Magnetization steps of spins 1/2 on an 11-site fragment of the triangular lattice

All 11 sites have spin s = 1/2. H = Σ J Sᵢ·Sⱼ over 14 bonds:
J = 1 on 1–3, 1–4, 2–3, 2–5, 3–4, 3–5, 5–6, 6–7, 7–8, 7–9, 8–9, 9–10, 9–11, 10–11
Bound the lowest energy E(S) of each total spin. With M the total Sᶻ, which M are provably the ground state's in H − hM?

Bounds on E(S) are rounded outwards (lower ones down, upper ones up), and the largest ε is rounded up. Gaps, steps and percentages come from the printed numbers.

The polarized state has E(11/2) = 14×0.25 = 3.5. A magnon Σ uᵢS⁻ᵢ lowers this by ε if εuᵢ = Σⱼ J sⱼ(uᵢ − uⱼ). Here Σⱼ J sⱼ is 1 on {1,2,4,6,8,10,11}, 2 on {3,9} and 1.5 on {5,7}, which leads to ε(ε − 3/2)²(ε⁴ − 5ε³ + (15/2)ε² − (13/4)ε + 3/16)(ε⁴ − 6ε³ + 12ε² − 9ε + 33/16) = 0. The largest ε is the top root of ε⁴ − 6ε³ + 12ε² − 9ε + 33/16, just under 2.5877. Magnons are bosons whose hard cores and SᶻSᶻ repulsion (J > 0) only raise the energy, so E(11/2 − k) ≥ 3.5 − 2.5877k, and ε is the saturation field.

For S = 7/2, split H − (7/3)M into solvable pieces, whose minima add up to a lower bound. S(A) sums the spins on the sites A, and a ⊗ b → c gives the sizes of two spins and of their sum. M′ is a piece's own M:
  (2/3) S₁·S₄ − M′ is least at 1/2 ⊗ 1/2 → 1: (2/3)×(1/4) − 1×1 = −5/6; likewise S₁₀·S₁₁
  (2/3) S₅·S₆ − (2/3)M′ is least at 1/2 ⊗ 1/2 → 0: (2/3)×(−3/4) − (2/3)×0 = −1/2; likewise S₆·S₇
  (1/3) S₃·S(1,2,4) − (2/3)M′ is least at 1/2 ⊗ 3/2 → 1: (1/3)×(−5/4) − (2/3)×1 = −13/12; likewise S₉·S(8,10,11)
  (1/3) S₃·S(1,4,5) − (1/6)M′ is least at 1/2 ⊗ 3/2 → 1: (1/3)×(−5/4) − (1/6)×1 = −7/12; likewise S₉·S(7,10,11)
  (1/3) S₅·S(2,6) − (1/2)M′ is least at 1/2 ⊗ 1 → 1/2: (1/3)×(−1) − (1/2)×(1/2) = −7/12; likewise S₇·S(6,8)
  (1/6) S(1,3,4)² − (1/2)M′ is least at spin 1/2: (1/6)×(3/4) − (1/2)×(1/2) = −1/8; likewise S(9,10,11)²
  (1/3) S(2,3,5)² − M′ is least at spin 1/2: (1/3)×(3/4) − 1×(1/2) = −1/4; likewise S(7,8,9)²
Bonds in several pieces get their full J: 3×1/3 = 1 on 1–3; 2/3 + 1/3 = 1 on 1–4, 2–3, 2–5, 3–5, 5–6 (and bonds equivalent by symmetry). The pieces' fields total 1 + 2/3 + 1/2 + 1/6 = 7/3 on 1, 3, 4, 5, 7, 9, 10, 11; 1 + 2/3 + 1/2 = 13/6 on 2, 8; 2×2/3 + 2×1/2 = 7/3 on 6. The field missing on single spins costs at most 2×(1/6)×(1/2) = 1/6. Subtract the squares' s(s+1) terms, 9/4. The sum is −2×5/6 − 2×1/2 − 2×13/12 − 2×7/12 − 2×7/12 − 2×1/8 − 2×1/4 − 1/6 − 9/4 = −31/3, so at M = S, E(S) ≥ −31/3 + (7/3)S.

A moment bound minimizes ⟨H⟩ requiring only ⟨O†O⟩ ≥ 0 for spin polynomials O of a given degree (at degree 3, scalars and vectors on connected sites), and that S² acts as S(S+1) in the moments used. From degree 2 it also uses two facts about a sector's lowest state: ⟨[H, Sᵢ·Sⱼ×Sₖ]⟩ = 0, and ⟨[O, [H, O]]⟩ ≥ 0 for O = Σ c Sᵢ·Sⱼ. At S = 7/2 the sizes are 21 (<0.1 s), 277 (0.3 s) and 505 (0.5 s) moments. Certified bounds on E(S), with the pieces retuned for each S:
S | multiplets | magnons ≥ | pieces ≥ | degree 1 ≥ | degree 2 ≥ | degree 3 ≥ | trial ≤
9/2 | 10 | 0.912 | 0.666 | −3.964 | 0.906 | 0.912 | 0.913
7/2 | 44 | −1.676 | −2.167 | −5.048 | −1.625 | −1.620 | −1.618
5/2 | 110 | −4.264 | −4.000 | −5.669 | −3.076 | −3.055 | −3.051
3/2 | 165 | −6.851 | −4.000 | −5.971 | −3.705 | −3.606 | −3.578
1/2 | 132 | −9.439 | −4.000 | −6.001 | −4.001 | −4.001 | −3.999

Relative to the spectrum's width, about 3.5 + 3.999 = 7.499, the worst gaps to the trial energies are 73% for magnons (at S = 1/2), 13% for pieces (at S = 5/2), 65% for degree 1 (at S = 9/2), 1.7% for degree 2 (at S = 3/2) and 0.37% for degree 3 (at S = 3/2).

M = S is lowest wherever its trial energy − hS is below the lower bound − hS′ of every other spin S′. That proves these steps below saturation:
  M = 1/2 between h = 0 and −3.606 + 3.999 = 0.393
  M = 3/2 between h = −3.578 + 4 = 0.422 and −3.055 + 3.578 = 0.523
  M = 5/2 between h = −3.051 + 3.606 = 0.555 and −1.62 + 3.051 = 1.431
  M = 7/2 between h = −1.618 + 3.055 = 1.437 and 0.912 + 1.618 = 2.53
  M = 9/2 between h = 0.913 + 1.62 = 2.533 and 3.5 − 0.913 = 2.587
The widest of these, at 7/11 of the full M, spans 42% of the saturation field.